Density-matrix bounds for HNNO as the N2–O bond stretches, (7e, 6o)

The model geometry is planar Cs, with these bond lengths in Å: N1–N2 1.23; N2–O 1.19; N1–H 1.03. Angles: O–N2–N1 133°, H–N1–N2 108°. Dihedral: H–N1–N2–O 180°. From there N2–O is set to r = 1, 1.19, 1.4, 1.7, 2 and 2.4 Å, the pieces moving rigidly. At each point H is the Coulomb Hamiltonian of 7 electrons in the 6 natural orbitals of a ²A′ CASSCF/def2-SVP solution, with 8 inner orbitals (7 a′, 1 a″) kept full. This finite model is defined by its integrals in double precision, and its lower bounds say nothing about the continuum.

Orbitals at 1.19 Å (Cs labels; main atomic weights):
1 (a′): σ(N2–O); O 2p 51%, N2 2p 29%
2 (a′): mixed; O 2p 61%, N2 2p 31%
3 (a″): mixed π; O 2p 79%, N2 2p 11%
4 (a′): in-plane π*(N2–O); O 2p 43%, N2 2p 35%
5 (a″): π*(N1–N2, N2–O); N2 2p 44%, N1 2p 26%, non-valence 11%
6 (a′): σ*(N2–O); O 2p 30%, N2 2p 30%, N2 2s 19%

E(r) is H's lowest doublet eigenvalue, in millihartree (mEh) from −184.049 hartree. The correlation energy will mean its depth below Φ, the high-spin determinant of these orbitals with most weight in that state. How do the lower bounds hold up along this path, and what do they prove about its shape?

Energy bounds are rounded outwards (lower ones down, upper ones up). The gaps and percentages that follow come from the printed numbers.

⟨H⟩ is linear in the one- and two-electron density matrices (the moments), so its minimum under conditions that every state obeys is a lower bound, here certified in interval arithmetic. The minimizing moments are called the optimum. With annihilators a, occupations n = a†a and their total N, ⟨B†B⟩ ≥ 0 for any linear combination B of monomials aa (D), a†a† (Q) or a†a (G). For aaa (T1) or a†aa (T2), the three-electron terms cancel in ⟨B†B + BB†⟩ ≥ 0. With S_z = S = 1/2, the sum rules are ⟨X(N↑ − 4)⟩ = ⟨X(N↓ − 3)⟩ = ⟨XS₊⟩ = 0 for X = 1 or a†a.

Full CI gives the trial state Ψ (²A′), which is numerically exact, so the gaps below are the lower bounds' own slack.
r | natural occupations | weight of Φ | correlation energy | E ≤
1 Å | 1.99 1.99 1.96 1.01 0.04 0.01 | 0.97 | 74.8 | −7.117
1.19 Å | 1.98 1.97 1.95 1.02 0.05 0.03 | 0.95 | 97.9 | −98.432
1.4 Å | 1.97 1.95 1.95 1.03 0.05 0.05 | 0.93 | 111 | −62.053
1.7 Å | 1.99 1.98 1.85 1.01 0.15 0.02 | 0.90 | 98.3 | −8.337
2 Å | 2.00 1.99 1.58 1.00 0.42 0.01 | 0.74 | 142 | 3.207
2.4 Å | 2.00 1.99 1.27 1.00 0.73 0.01 | 0.53 | 210 | 1.593
At 2.4 Å, Φ is a poor reference. It may lie well above the Hartree–Fock determinant, which would make the relative gaps there look smaller.

Lower bounds, with each gap as a share of the correlation energy:
r | DQ | DQG | DQG+T1 | DQG+T1+T2
1 Å | −257 (334%) | −9.29 (2.9%) | −8.302 (1.6%) | −7.205 (0.12%)
1.19 Å | −482 (392%) | −102.08 (3.7%) | −100.70 (2.3%) | −98.746 (0.32%)
1.4 Å | −598 (483%) | −67.84 (5.2%) | −65.86 (3.4%) | −62.774 (0.65%)
1.7 Å | −376 (374%) | −12.99 (4.7%) | −11.23 (2.9%) | −8.529 (0.20%)
2 Å | −214 (153%) | 0.54 (1.9%) | 1.731 (1.0%) | 3.152 (0.039%)
2.4 Å | −170.0 (82%) | −0.121 (0.82%) | 0.698 (0.43%) | 1.575 (0.0086%)
mean seconds | 0.1 | 0.3 | 0.5 | 2.8

Next is the DQG optimum, uncertified. An eigenvalue is the least value of a condition's mean square over B with coefficients of norm 1 (– if above −10⁻⁵).
r | DQG gap | largest difference from Ψ's occupations | T1 eigenvalue | T2 eigenvalue | gap closed by T1
1 Å | 2.173 | 0.0030 | −0.00095 | −0.0016 | 45%
1.19 Å | 3.648 | 0.0057 | −0.0022 | −0.0033 | 38%
1.4 Å | 5.787 | 0.0089 | −0.0042 | −0.0065 | 34%
1.7 Å | 4.653 | 0.0097 | −0.0037 | −0.0067 | 38%
2 Å | 2.667 | 0.011 | −0.0026 | −0.0041 | 45%
2.4 Å | 1.714 | 0.0080 | −0.0025 | −0.0032 | 48%

At 1.19 Å, Ψ has the leading weights |222100⟩ 0.949, |220120⟩ 0.012, |211210⟩ 0.011 (digits are occupations of that point's natural orbitals, in order). The DQG optimum violates T1, for example on orbitals 1 [σ(N2–O)], 2 [mixed], 3 [mixed π] and 6 [σ*(N2–O)]. Take B₁ = a₆↓a₃↓a₂↓ and B₂ = a₆↓a₃↓a₁↓ (braces are anticommutators).
rounded mean of | Ψ | DQG
{B₁†, B₁} = n₂↓n₃↓n₆↓ + (1−n₂↓)(1−n₃↓)(1−n₆↓) = 1 − n₂↓ − n₃↓ − n₆↓ + n₂↓n₃↓ + n₂↓n₆↓ + n₃↓n₆↓ | 0.0091 | 0.0091
{B₂†, B₂} = n₁↓n₃↓n₆↓ + (1−n₁↓)(1−n₃↓)(1−n₆↓) | 0.0059 | 0.0061
{B₁†, B₂} = [n₃↓n₆↓ − (1−n₃↓)(1−n₆↓)]a†₂↓a₁↓ = −(1 − n₃↓ − n₆↓)a†₂↓a₁↓ | 0.0070 | 0.0080
In the last column the cross term's size exceeds the Cauchy–Schwarz limit √(0.0091×0.0061) = 0.0075. For B = B₁ − B₂, ⟨B†B + BB†⟩ = 0.0091 + 0.0061 − 2×0.0080 = −0.0008, against 0.0010 in Ψ. Alone, this 2×2 block gives E ≥ −102.06, closing 0.5% of the gap.

That optimum also violates T2, for example on orbitals 1 [σ(N2–O)], 2 [mixed], 3 [mixed π], 5 [π*(N1–N2, N2–O)] and 6 [σ*(N2–O)]. Take B₁ = a†₁↓a₆↑a₃↑, B₂ = a†₂↓a₆↑a₃↑ and B₃ = a†₆↓a₆↑a₅↑.
rounded mean of | Ψ | DQG
{B₁†, B₁} = (1−n₁↓)n₃↑n₆↑ + n₁↓(1−n₃↑)(1−n₆↑) = n₁↓ − n₁↓n₃↑ − n₁↓n₆↑ + n₃↑n₆↑ | 0.0239 | 0.0265
{B₂†, B₂} = (1−n₂↓)n₃↑n₆↑ + n₂↓(1−n₃↑)(1−n₆↑) | 0.0217 | 0.0244
{B₃†, B₃} = n₅↑n₆↑(1−n₆↓) + (1−n₅↑)(1−n₆↑)n₆↓ | 0.0051 | 0.0041
{B₁†, B₂} = −[n₃↑n₆↑ − (1−n₃↑)(1−n₆↑)]a†₂↓a₁↓ = (1 − n₃↑ − n₆↑)a†₂↓a₁↓ | −0.0047 | −0.0052
{B₁†, B₃} = [n₆↑ + (1−n₆↑)]a†₃↑a†₆↓a₅↑a₁↓ = a†₃↑a†₆↓a₅↑a₁↓ | −0.0086 | −0.0091
{B₂†, B₃} = [n₆↑ + (1−n₆↑)]a†₃↑a†₆↓a₅↑a₂↓ = a†₃↑a†₆↓a₅↑a₂↓ | 0.0074 | 0.0081
For B = B₁ − B₂ + 3B₃, the last column gives ⟨B†B + BB†⟩ = 0.0265 + 0.0244 + 9×0.0041 + 2×0.0052 − 6×0.0091 − 6×0.0081 = −0.0050, against 0.0049 in Ψ. Alone, this 3×3 block gains next to nothing.

At 1.4 Å, where the DQG gap is largest in mEh, Ψ has the leading weights |222100⟩ 0.932, |112201⟩ 0.013, |211111⟩ 0.0098. The DQG optimum violates T1, for example on orbitals 1 [σ(N2–O)], 2 [mixed π], 3 [σ(N2–O)] and 5 [σ*(N2–O)]. Take B₁ = a₅↓a₂↓a₁↓ and B₂ = a₅↓a₃↓a₂↓.
rounded mean of | Ψ | DQG
{B₁†, B₁} = n₁↓n₂↓n₅↓ + (1−n₁↓)(1−n₂↓)(1−n₅↓) = 1 − n₁↓ − n₂↓ − n₅↓ + n₁↓n₂↓ + n₁↓n₅↓ + n₂↓n₅↓ | 0.0186 | 0.0203
{B₂†, B₂} = n₂↓n₃↓n₅↓ + (1−n₂↓)(1−n₃↓)(1−n₅↓) | 0.0052 | 0.0034
{B₁†, B₂} = −[n₂↓n₅↓ − (1−n₂↓)(1−n₅↓)]a†₁↓a₃↓ = (1 − n₂↓ − n₅↓)a†₁↓a₃↓ | 0.0085 | 0.0100
In the last column the cross term's size exceeds the Cauchy–Schwarz limit √(0.0203×0.0034) = 0.0083. For B = B₁ − 2B₂, ⟨B†B + BB†⟩ = 0.0203 + 4×0.0034 − 4×0.0100 = −0.0061, against 0.0054 in Ψ. Alone, this 2×2 block gives E ≥ −67.81, closing 0.5% of the gap.

That optimum also violates T2, for example on orbitals 2 [mixed π], 5 [σ*(N2–O)] and 6 [π*(N1–N2, N2–O)]. Take B₁ = a†₂↑a₆↓a₅↑ and B₂ = a†₅↓a₆↓a₂↓.
rounded mean of | Ψ | DQG
{B₁†, B₁} = (1−n₂↑)n₅↑n₆↓ + n₂↑(1−n₅↑)(1−n₆↓) = n₂↑ − n₂↑n₅↑ − n₂↑n₆↓ + n₅↑n₆↓ | 0.9379 | 0.9324
{B₂†, B₂} = n₂↓(1−n₅↓)n₆↓ + (1−n₂↓)n₅↓(1−n₆↓) | 0.0018 | −0.0002
{B₁†, B₂} = [n₆↓ + (1−n₆↓)]a†₅↑a†₅↓a₂↓a₂↑ = a†₅↑a†₅↓a₂↓a₂↑ | −0.0205 | −0.0290
The last column's −0.0002 for B₂ is already impossible, and the cross term makes it worse. For B = B₁ + 19B₂, ⟨B†B + BB†⟩ = 0.9324 − 361×0.0002 − 38×0.0290 = −0.2418, against 0.8087 in Ψ. Alone, this 2×2 block gains next to nothing.

At 2.4 Å, Ψ has the leading weights |222100⟩ 0.535, |220120⟩ 0.265, |221110⟩ 0.195. The DQG optimum violates T1, for example on orbitals 2 [O 2pπ], 3 [σ(N2–O)], 5 [σ*(N2–O)] and 6 [outer O p]. Take B₁ = a₆↑a₅↑a₂↓ and B₂ = a₆↑a₃↓a₂↑.
rounded mean of | Ψ | DQG
{B₁†, B₁} = n₂↓n₅↑n₆↑ + (1−n₂↓)(1−n₅↑)(1−n₆↑) = 1 − n₂↓ − n₅↑ − n₆↑ + n₂↓n₅↑ + n₂↓n₆↑ + n₅↑n₆↑ | 0.0001 | 0.0039
{B₂†, B₂} = n₂↑n₃↓n₆↑ + (1−n₂↑)(1−n₃↓)(1−n₆↑) | 0.0004 | 0.0005
{B₁†, B₂} = [n₆↑ + (1−n₆↑)]a†₂↓a†₅↑a₃↓a₂↑ = a†₂↓a†₅↑a₃↓a₂↑ | 0.0000 | 0.0032
In the last column the cross term's size exceeds the Cauchy–Schwarz limit √(0.0039×0.0005) = 0.0014. For B = B₁ − B₂, ⟨B†B + BB†⟩ = 0.0039 + 0.0005 − 2×0.0032 = −0.0020, against 0.0005 in Ψ. Alone, this 2×2 block, the better of two tried, gives E ≥ −0.085, closing 2.1% of the gap.

One point's lower bound and another's upper bound enclose E(2.4 Å) − E(1.19 Å), which the trial energies put at 100.025.
conditions | at least | at most | width over that
DQG | −0.121 − (−98.432) = 98.311 | 1.593 − (−102.08) = 103.673 | 5.4%
DQG+T1 | 0.698 − (−98.432) = 99.13 | 1.593 − (−100.70) = 102.293 | 3.2%
DQG+T1+T2 | 1.575 − (−98.432) = 100.007 | 1.593 − (−98.746) = 100.339 | 0.33%
DQG proves that 1.19 Å is the lowest of these points in this orbital space, whereas DQ cannot rule out 1 Å, 1.4 Å, 1.7 Å, 2 Å or 2.4 Å.